Magnetization steps of spins 1 on a polyhedron of 20 triangles and 2 quadrilaterals

All 14 sites have spin s = 1. H = Σ J Sᵢ·Sⱼ over 34 bonds:
J = 1 on the path 1–2–…–14, 1–4, 1–5, 2–5, 2–6, 2–7, 3–7, 4–7, 4–8, 5–8, 5–14, 6–9, 6–13, 6–14, 7–9, 8–11, 8–14, 9–11, 9–13, 10–13, 11–14, 12–14
Bound the lowest energy E(S) of each total spin. With M the total Sᶻ, which M are provably the ground state's in H − hM?

Bounds on E(S) are rounded outwards (lower ones down, upper ones up), and the largest ε is rounded up. Gaps, steps and percentages come from the printed numbers.

The polarized state has E(14) = 34×1 = 34. A magnon Σ uᵢS⁻ᵢ lowers this by ε if εuᵢ = Σⱼ J sⱼ(uᵢ − uⱼ). Here Σⱼ J sⱼ is 3 on {1,3,10,12}, 5 on {2,4,11,13} and 6 on {5…9,14}, which leads to ε(ε − 4)(ε − 5)(ε − 7)²(ε² − 8ε + 14)(ε² − 10ε + 20)(ε² − 12ε + 30)(ε³ − 15ε² + 62ε − 52) = 0. The largest ε is the top root of ε² − 12ε + 30, just under 8.4495. With each spin split into 2s spins 1/2, magnons are bosons whose hard cores and SᶻSᶻ repulsion (J > 0) only raise the energy, so E(14 − k) ≥ 34 − 8.4495k, and ε is the saturation field.

For S = 2, split H − 3M into solvable pieces and their symmetry images, whose minima add up to a lower bound. S(A) sums the spins on the sites A, and a ⊗ b → c gives the sizes of two spins and of their sum. M′ is a piece's own M:
  0.5 S₂·S(1,3) − M′ is least at 1 ⊗ 2 → 1: 0.5×(−3) − 1×1 = −2.5; likewise S₄·S(1,3), S₁₁·S(10,12) and S₁₃·S(10,12)
  0.25 S(1,2,5)² − 0.5M′ is least at spin 0: 0.25×0 − 0.5×0 = 0 [8 images]
  0.25 S(2,5,6)² − 0.5M′ is least at spin 0: 0.25×0 − 0.5×0 = 0 [8 images]
  0.25 S(5,6,14)² − 0.5M′ is least at spin 0: 0.25×0 − 0.5×0 = 0; likewise S(5,8,14)², S(6,7,9)² and S(7,8,9)²
Bonds in several pieces get their full J: 2×0.5 = 1 on 1–2, 1–5, 2–5, 2–6, 5–6, 5–14 (and bonds equivalent by symmetry). The pieces' fields total 2×1 + 2×0.5 = 3 on 1, 3, 10, 12; 1 + 4×0.5 = 3 on 2, 4, 11, 13; 6×0.5 = 3 on 5…9, 14. Subtract the squares' s(s+1) terms, 30. The sum is −4×2.5 − 30 = −40, so at M = S, E(S) ≥ −40 + 3S.

A moment bound minimizes ⟨H⟩ requiring only ⟨O†O⟩ ≥ 0 for spin polynomials O of a given degree, and that S² acts as S(S+1) in the moments used. From degree 2 it also uses two facts about a sector's lowest state: ⟨[H, Sᵢ·Sⱼ×Sₖ]⟩ = 0, and ⟨[O, [H, O]]⟩ ≥ 0 for O = Σ c Sᵢ·Sⱼ. At S = 2 the sizes are 22 (<0.1 s) and 683 (1 s) moments. Certified bounds on E(S), with the pieces retuned for each S:
S | multiplets | magnons ≥ | pieces ≥ | degree 1 ≥ | degree 2 ≥ | trial ≤
13 | 13 | 25.550 | 25.000 | 7.910 | 25.417 | 25.551
12 | 91 | 17.101 | 16.000 | 0.812 | 17.667 | 17.968
11 | 441 | 8.651 | 8.000 | −5.648 | 10.572 | 10.954
10 | 1638 | 0.202 | 0.311 | −11.483 | 4.146 | 4.550
9 | 4914 | −8.248 | −5.500 | −16.703 | −1.606 | −1.167
8 | 12,285 | −16.697 | −11.000 | −21.314 | −6.698 | −6.233
7 | 26,091 | −25.147 | −16.500 | −25.315 | −11.155 | −10.657
6 | 47,619 | −33.596 | −22.000 | −28.697 | −14.989 | −14.450
5 | 75,075 | −42.046 | −25.000 | −31.449 | −18.189 | −17.620
4 | 102,102 | −50.495 | −28.000 | −33.553 | −20.722 | −20.133
3 | 118,482 | −58.945 | −31.000 | −34.998 | −22.576 | −21.962
2 | 113,841 | −67.394 | −34.000 | −35.771 | −23.738 | −23.099
1 | 83,097 | −75.844 | −35.500 | −35.861 | −24.206 | −23.534
0 | 30,537 | −84.293 | −36.000 | −34.923 | −24.012 | −23.331

Relative to the spectrum's width, about 34 + 23.534 = 57.534, the worst gaps to the trial energies are 106% for magnons (at S = 0), 22% for pieces (at S = 0), 31% for degree 1 (at S = 13) and 1.2% for degree 2 (at S = 0).

M = S is lowest wherever its trial energy − hS is below the lower bound − hS′ of every other spin S′. That proves these steps below saturation:
  M = 12 between h = 17.968 − 10.572 = 7.396 and 25.55 − 17.968 = 7.582
  M = 13 between h = 25.551 − 17.667 = 7.884 and 34 − 25.551 = 8.449
The widest of these, at 13/14 of the full M, spans 6.7% of the saturation field. The table leaves M = 0, 1, 2, 3, 4, 5, 6, 7, 8, 9, 10 and 11 undecided.